Casimir bounds for a Heisenberg magnet in a field on a ring of eight sites

Site i has spin sᵢ and spin vector Sᵢ (ħ = 1). Enclose the lowest eigenvalue E₀ of
  (a) H = S₁·S₂ + S₁·S₈ + S₂·S₃ + S₃·S₄ + S₄·S₅ + S₅·S₆ + S₆·S₇ + S₇·S₈ − (7/2)Σᵢ Sᵢᶻ, with all spins 3/2
  (b) H = 3S₁·S₂ + 3S₁·S₈ + S₂·S₃ + S₃·S₄ + 3S₄·S₅ + 3S₅·S₆ + 3S₆·S₇ + 3S₇·S₈ − 12Σᵢ Sᵢᶻ, with all spins 3/2

Bounds are rounded outwards (lower ones down, upper ones up). Percentages come from the rounded numbers as printed.

(a) Giving each term its own lowest eigenvalue, E₀ ≥ −72. Larger blocks can do better, and the addition of angular momenta solves some of them.

Two groups of sites whose spins add up to p and q have, at total spin S, a scalar product of at least [S(S+1) − p(p+1) − q(q+1)]/2. When a block's field μ equals one of its allowed values of S, S(S+1)/2 − μS is least there. Allowing single bonds to take shares of the field, write H as the sum of the left sides in
  S₁·S₂ − 2(S₁ + S₂)ᶻ ≥ (6 − 2·(15/4))/2 − 4 = −19/4
  (1/2)[S₁·S₈ − (S₁ + S₈)ᶻ] ≥ (1/2)[(2 − 2·(15/4))/2 − 1] = −15/8
  (1/2)[S₁·S₈ − 2(S₁ + S₈)ᶻ] ≥ (1/2)[(6 − 2·(15/4))/2 − 4] = −19/8
  (1/2)[S₂·S₃ − (S₂ + S₃)ᶻ] ≥ −15/8
  (1/2)[S₂·S₃ − 2(S₂ + S₃)ᶻ] ≥ −19/8
  S₃·S₄ − 2(S₃ + S₄)ᶻ ≥ −19/4
  (1/2)[S₄·S₅ − (S₄ + S₅)ᶻ] ≥ −15/8
  (1/2)[S₄·S₅ − 2(S₄ + S₅)ᶻ] ≥ −19/8
  S₅·S₆ − 2(S₅ + S₆)ᶻ ≥ −19/4
  (1/2)[S₆·S₇ − (S₆ + S₇)ᶻ] ≥ −15/8
  (1/2)[S₆·S₇ − 2(S₆ + S₇)ᶻ] ≥ −19/8
  S₇·S₈ − 2(S₇ + S₈)ᶻ ≥ −19/4
The shared terms add up: −1·2 − 1/2 − (1/2)·2 = −7/2 for S₁ᶻ, S₂ᶻ, S₄ᶻ, S₆ᶻ; 1/2 + 1/2 = 1 for S₁·S₈, S₂·S₃, S₄·S₅, S₆·S₇; −1/2 − (1/2)·2 − 1·2 = −7/2 for S₈ᶻ, S₃ᶻ, S₅ᶻ, S₇ᶻ. So E₀ ≥ −36. Allowing stars (a site with some of its neighbours) gains nothing.

For an upper bound, take the state with
  S₁ + S₃ + S₅ + S₇ (spin 6) and S₂ + S₄ + S₆ + S₈ (spin 6) coupled to spin 5 up, with scalar product −27 and ⟨S₁ᶻ⟩ = ⟨S₂ᶻ⟩ = ⟨S₃ᶻ⟩ = ⟨S₄ᶻ⟩ = ⟨S₅ᶻ⟩ = ⟨S₆ᶻ⟩ = ⟨S₇ᶻ⟩ = ⟨S₈ᶻ⟩ = 5/8
In a group of sites at its largest spin p, Sᵢ acts as sᵢ/p times the group's spin, and an inner bond gives sᵢsⱼ. The moments follow from a rule: if spins p and q are coupled to total spin S with Sᶻ = S, the first has the mean z component [S(S+1) + p(p+1) − q(q+1)]/(2S + 2). This gives ⟨H⟩ = −27/16 − 27/16 − 27/16 − 27/16 − 27/16 − 27/16 − 27/16 − 27/16 − (7/2)·5 = −31.

Hence −36 ≤ E₀ ≤ −31, a gap of 16% of the trial energy's depth below the spectrum's mean (at 0).

(b) Term by term, E₀ ≥ −219.

Allowing single bonds to take shares of the field, write H as the sum of the left sides in
  −S₂·S₃ ≥ −9/4
  −S₃·S₄ ≥ −9/4
  3[S₁·S₂ − 2(S₁ + S₂)ᶻ] ≥ 3[(6 − 2·(15/4))/2 − 4] = −57/4
  3[S₁·S₈ − 2(S₁ + S₈)ᶻ] ≥ −57/4
  2[S₂·S₃ − 3(S₂ + S₃)ᶻ] ≥ 2[(12 − 2·(15/4))/2 − 9] = −27/2
  2[S₃·S₄ − 3(S₃ + S₄)ᶻ] ≥ −27/2
  3[S₄·S₅ − 2(S₄ + S₅)ᶻ] ≥ −57/4
  3[S₅·S₆ − 2(S₅ + S₆)ᶻ] ≥ −57/4
  3[S₆·S₇ − 2(S₆ + S₇)ᶻ] ≥ −57/4
  3[S₇·S₈ − 2(S₇ + S₈)ᶻ] ≥ −57/4
Here −1 + 2 = 1 for S₂·S₃, S₃·S₄; −3·2 − 3·2 = −12 for S₁ᶻ, S₈ᶻ, S₅ᶻ, S₆ᶻ, S₇ᶻ; −3·2 − 2·3 = −12 for S₂ᶻ; −2·3 − 2·3 = −12 for S₃ᶻ; −2·3 − 3·2 = −12 for S₄ᶻ. So E₀ ≥ −117. Allowing stars gains nothing.

For an upper bound, take the state with
  S₄ + S₆ (spin 3) and S₅ coupled to spin 7/2 up, with scalar product 0 and ⟨S₄ᶻ⟩ = ⟨S₆ᶻ⟩ = 4/3, ⟨S₅ᶻ⟩ = 5/6
  S₈ and S₁ + S₇ (spin 3) coupled to spin 7/2 up, with scalar product 0 and ⟨S₁ᶻ⟩ = ⟨S₇ᶻ⟩ = 4/3, ⟨S₈ᶻ⟩ = 5/6
  S₂ᶻ = S₃ᶻ = 3/2
A bond between separate factors of the state gives ⟨Sᵢᶻ⟩⟨Sⱼᶻ⟩. This gives ⟨H⟩ = 3·(4/3)·(3/2) + (3/2)·(3/2) + (3/2)·(4/3) + 3·(4/3)·(4/3) − 12·10 = −1253/12 ≤ −104.4166.

Hence −117 ≤ E₀ ≤ −104.4166, a gap of 12% of the trial energy's depth below the spectrum's mean (at 0).